Onsager's bound for 75 line charges in an anisotropic harmonic trap

75 classical line charges (or point vortices) move in a plane: 50 of kind A (charge q = 1) and 25 of kind B (charge q = 3). A pair at distance r has the energy −qq′ ln r, and the trap gives each particle q(x² + 3y²)/2. Enclose the lowest energy E₀.

Bounds are rounded outwards (lower ones down, upper ones up). Gaps come from the printed bounds.

Onsager's idea is to smear each charge over a disc of radius a. By Newton's theorem that can only lower the repulsions, and it adds the self-energy q²(1/8 − ½ ln a). The result is a charged fluid, whose energy is convex in its density, so it can't lie below the fluid's equilibrium.

The fluid. A uniform ellipse with charge Q = 125 and semi-axes X, Y has the inner field 2Q(x/X, y/Y)/(X + Y). To cancel the trap it needs X(X + Y) = 250 and Y(X + Y) = 250/3. So (X + Y)² = 1000/3, X = 13.6931 and Y = 4.5644. Its energy is Q²[3/8 − ½ ln((X + Y)/2)] = 15625[3/8 − ¼ ln(250/3)] = −11417.377.

Smearing also raises a particle's trap energy by (1/2)qa². The two costs are least at a² = (1/2)q, when the disc has the fluid's density, and then total q²(3/8 − ½ ln a). The table uses the unrounded a.
kind | a | cost each | cost in all
A | 0.7071 | 0.54829 | 27.415
B | 1.2247 | 2.4627 | 61.568
Subtracting 88.983 gives E₀ ≥ −11506.360.

The best of 300 numerical descents gives −11506.360 ≤ E₀ ≤ −11505.580. Smearing adds 34.38 to each of its second moments Σqx², which the table compares with the fluid's.
axis | fluid's edge | farthest particle | fluid's moment | crystal's | smeared crystal's
x | 13.69 | 12.98 | 5859 | 5823 | 5857
y | 4.56 | 3.98 | 651.0 | 617.3 | 651.7

Overlapping discs account for 11.3% of the gap (uncertified, from unrounded values): 48 AA pairs within 1.41, the closest at 1.14 (3.2%); 84 AB pairs within 1.93, the closest at 1.62 (6.5%) and 25 BB pairs within 2.45, the closest at 2.22 (1.6%). The rest is the smeared crystal's energy above the fluid's. Relative to Σq² = 275, the gap is 0.28%. Other shapes, each at its best size, do no better:
smearing | lower bound | gap
hollow rings | −11519.7 | 5.1%
Gaussian clouds | −11511.67 | 2.2%
discs of one radius, 1.049 | −11513.95 | 3.0%